Finite-size gap criteria for a 6-state chain with a matrix-product ground state

On an infinite chain with the states |0⟩, |1⟩, |2⟩, |3⟩, |4⟩, |5⟩, Ω has amplitudes ⋯A(s₁)A(s₂)⋯, where
A(0) = [[2,0,0], [0,1,0], [0,0,−1]]
A(1) = [[0,0,0], [1,0,0], [0,1,0]]
A(2) = [[0,0,1], [0,0,0], [0,0,0]]
A(3) = [[0,1,0], [0,0,−1], [0,0,0]]
A(4) = [[0,0,0], [1,0,0], [0,−2,0]]
A(5) = [[0,1,0], [0,0,1], [0,0,0]]
In H = Σhᵢ, each h projects 2 adjacent sites on the kernel of their density matrix in Ω. Bound the bulk gap Δ.

All bounds are rounded outwards (lower ones down, upper ones up). The percentage width comes from the printed bounds, as does the percentage after “at least”, which is rounded down.

The entries of A(s₁)A(s₂) give the 2-site states that occur in Ω:
(1,1): 4|00⟩ + |31⟩ + |34⟩ + |51⟩ + |54⟩
(1,2): 2|03⟩ + 2|05⟩ + |21⟩ − 2|24⟩ + |30⟩ + |50⟩
(1,3): 2|02⟩ − |20⟩ − |33⟩ + |35⟩ − |53⟩ + |55⟩
(2,1): |01⟩ + |04⟩ + 2|10⟩ + 2|40⟩
(2,2): |00⟩ + |13⟩ + |15⟩ − |31⟩ + 2|34⟩ + |43⟩ + |45⟩ + |51⟩ − 2|54⟩
(2,3): −|03⟩ + |05⟩ + |12⟩ + |30⟩ + |42⟩ − |50⟩
(3,1): |11⟩ + |14⟩ − 2|41⟩ − 2|44⟩
(3,2): −|01⟩ + 2|04⟩ + |10⟩ − 2|40⟩
(3,3): |00⟩ − |13⟩ + |15⟩ + 2|43⟩ − 2|45⟩
They span 9 of 36 dimensions. Products of length 2 span all 3×3 matrices and 3 sites have exactly 9 zero-energy states. So on any longer stretch those differ only by their end indices, and Ω is the infinite chain's only one. The range of h is the orthogonal complement, spanned by these orthogonal vectors (squared norms in brackets):
φ₁ = |22⟩ (1); φ₂ = |23⟩ (1); φ₃ = |25⟩ (1); φ₄ = |32⟩ (1); φ₅ = |52⟩ (1)
φ₆ = |13⟩ + |15⟩ + |31⟩ − |51⟩ (4); φ₇ = |31⟩ − |34⟩ + |51⟩ − |54⟩ (4); φ₈ = |13⟩ + |15⟩ − |31⟩ − |34⟩ + |51⟩ + |54⟩ (6); φ₉ = 2|13⟩ − 2|15⟩ + |43⟩ − |45⟩ (10); φ₁₀ = |13⟩ + |15⟩ − |31⟩ + 2|34⟩ − 6|43⟩ − 6|45⟩ + |51⟩ − 2|54⟩ (84); φ₁₁ = 70|00⟩ + 2|13⟩ − 12|15⟩ − 65|31⟩ − 80|34⟩ − 19|43⟩ + 9|45⟩ − 75|51⟩ − 60|54⟩ (25340)
φ₁₂ = |01⟩ + |04⟩ − |10⟩ (3); φ₁₃ = 4|01⟩ − 2|04⟩ + 2|10⟩ − 3|40⟩ (33)
φ₁₄ = |20⟩ − |33⟩ (2); φ₁₅ = |35⟩ + |53⟩ (2); φ₁₆ = |02⟩ + |20⟩ + |33⟩ (3); φ₁₇ = |35⟩ − |53⟩ − 2|55⟩ (6); φ₁₈ = 2|02⟩ − |20⟩ − |33⟩ − 2|35⟩ + 2|53⟩ − 2|55⟩ (18)
φ₁₉ = |12⟩ − |42⟩ (2); φ₂₀ = |03⟩ − |21⟩ − |50⟩ (3); φ₂₁ = |05⟩ − |21⟩ + |24⟩ + |50⟩ (4); φ₂₂ = |03⟩ + |12⟩ + |21⟩ + |24⟩ − |30⟩ + |42⟩ (6); φ₂₃ = |05⟩ − |12⟩ + |21⟩ + |24⟩ − |42⟩ − |50⟩ (6); φ₂₄ = 2|03⟩ − 3|05⟩ + |21⟩ + 3|24⟩ + 6|30⟩ + |50⟩ (60)
φ₂₅ = |11⟩ − |14⟩ (2); φ₂₆ = |41⟩ − |44⟩ (2); φ₂₇ = 2|11⟩ + 2|14⟩ + |41⟩ + |44⟩ (10)

H² is H plus anticommutators, and only those of overlapping terms can be negative. Projectors obey {h₁,h₂} ≥ −c(h₁ + h₂), where c² is the largest eigenvalue x < 1 of h₁h₂. Its distinct blocks with such an x above 0, with the inner products of the unnormalized vectors:
On the 37 states connected to |000⟩ h₁ and h₂ have ranks 25 and 25; x = 0.473
On the 30 states connected to |001⟩ h₁ and h₂ have ranks 20 and 20; x = 0.856
On the 39 states connected to |002⟩ h₁ and h₂ have ranks 31 and 31; x = 0.217
On the 42 states connected to |003⟩ h₁ and h₂ have ranks 30 and 30; x = 0.588
φ₁₂|1⟩, φ₁₂|4⟩, φ₁₃|1⟩, φ₁₃|4⟩, φ₂₅|0⟩, φ₂₆|0⟩, φ₂₇|0⟩ against |1⟩φ₁₂, |4⟩φ₁₂, |1⟩φ₁₃, |4⟩φ₁₃, |0⟩φ₂₅, |0⟩φ₂₆, |0⟩φ₂₇: [[−1,0,−4,0,1,1,3], [−1,0,2,0,−1,−1,3], [2,−3,8,−12,4,−2,6], [2,−3,−4,6,−4,2,6], [−1,0,5,0,0,0,0], [0,−1,0,5,0,0,0], [−2,−1,−2,−1,0,0,0]]; (x − 1)³(14641x⁴ − 18876x³ + 8063x² − 1276x + 64) = 0; x = 0.547
On the 11 states connected to |022⟩ h₁ and h₂ have ranks 10 and 10; (81x − 4)(x − 1)⁹ = 0; x = 4/81
On the 26 states connected to |023⟩ h₁ and h₂ have ranks 22 and 22; (135x − 8)(27x − 4)(x − 1)¹⁸(7290x² − 783x + 16) = 0; x = 4/27
φ₂₅|1⟩, φ₂₅|4⟩, φ₂₆|1⟩, φ₂₆|4⟩, φ₂₇|1⟩, φ₂₇|4⟩ against |1⟩φ₂₅, |4⟩φ₂₅, |1⟩φ₂₆, |4⟩φ₂₆, |1⟩φ₂₇, |4⟩φ₂₇: [[1,0,−1,0,1,0], [−1,0,1,0,1,0], [0,1,0,−1,0,1], [0,−1,0,1,0,1], [2,1,2,1,6,3], [−2,−1,−2,−1,6,3]]; (10x − 1)(x − 1)⁴ = 0; x = 1/10
So c ≤ 0.926: H² ≥ (1 − 2c)H has coefficient −0.852 and fails.

Finite-size criteria. Let εₘ be the least nonzero level of m consecutive terms. Here ε₃ ≥ 0.1163, so for weights wⱼ the translates of (Σwⱼhⱼ)² sum to at least ε₃(Σwⱼ)²H/3, by Cauchy–Schwarz. That sum counts the products of terms n apart with weight qₙ = Σwⱼwⱼ₊ₙ. Compared with q₁H², it lacks only products of commuting terms, which are ≥ 0, and h² = h bounds its excess.
Knabe's flat weights: w = (1, 1, 1), q = (3, 2, 1), so 2H² + H ≥ (3²/3)·0.1163H, which is empty unless ε₃ > 1/3.
Gosset and Mozgunov's j(m + 1 − j): w = (3, 4, 3), q = (34, 24, 9), so 24H² + 10H ≥ (10²/3)·0.1163H, which is empty unless ε₃ > 3/10.

The transfer map E(X) = ΣA(s)XA(s)ᵀ is [[4,2,1], [2,1,2], [0,5,1]] on X₁₁,X₂₂,X₃₃, [[2,0], [−1,−1]] on X₁₂,X₂₃ (likewise transposed) and −2 on X₁₃ (likewise transposed). From (x + 2)²(x + 1)²(x − 2)²(x − 6)(x² − 5) = 0 its top eigenvalue is λ = 6, with left eigenvector L = diag(5, 5, 3) and right R = diag(3, 2, 2). The next in modulus is 2.24, so the correlation length is 1.01.

Upper bound. Superpose, with phases zˣ = e^(ikx), the states in which site x has B in place of A, where B(0) = 3e₁₃, B(1) = e₂₃, B(2) = 0, B(3) = 0, B(4) = e₂₃, B(5) = 0 in matrix units eᵢⱼ. A term of H feels only the copies with B under it, and each φ with N ≠ 0 contributes:
φ | N = ⟨φ|BA + zAB⟩ | tr(N†LNR)/‖φ‖²
φ₁₁ | (−210+140z)e₁₃ | 4550/181 − (4200/181) cos k
φ₁₂ | −3e₁₂ + (1−z)e₂₃ | 110/3 − (20/3) cos k
φ₁₃ | 24e₁₂ + (1−z)e₂₃ | 5780/33 − (20/33) cos k
φ₂₅ | 3e₂₂ | 45
φ₂₆ | 3e₂₂ | 45
φ₂₇ | −3e₂₂ | 9
The sum 335.96 − 30.477 cos k, over λ²tr(LR) = 1116, is the energy per site: 0.3283 at k = π. Copies 0,1,2,3 sites apart overlap by 55/93, −20/93, 20/279, −20/837, and the Fourier sum of all overlaps is the squared norm per site, 115/93. So Δ ≤ 0.266. The single mode Σₓe^(ikx)(Oₓ − ⟨O⟩)Ω with O = |0⟩⟨2| and k = π gives 0.365. Optimizing B on 1, 2 sites (45, 270 parameters, 0.2 s) gives Δ ≤ 0.236, 0.212 at k = π.

The lower bounds from each length follow, but no length makes a finite-size criterion positive. A semidefinite program also finds a γ for which H² − γH splits into positive m-term pieces and positive distant products, so Δ ≥ γ.
m | largest matrix | εₘ ≥ | unknowns in the program | γ | seconds
2 | 42 | 0.0749 | 71 | fails (≈ −0.42) | 0.1
3 | 224 | 0.1163 | 3092 | 0.120 | 15

So 0.120 ≤ Δ ≤ 0.212, a width of 43% of the upper bound. The level ε₃ ≤ 0.1164, with 24, 54, 22% of its energy on successive terms, lies at least 3.0% below Δ: the ends put it inside the bulk gap.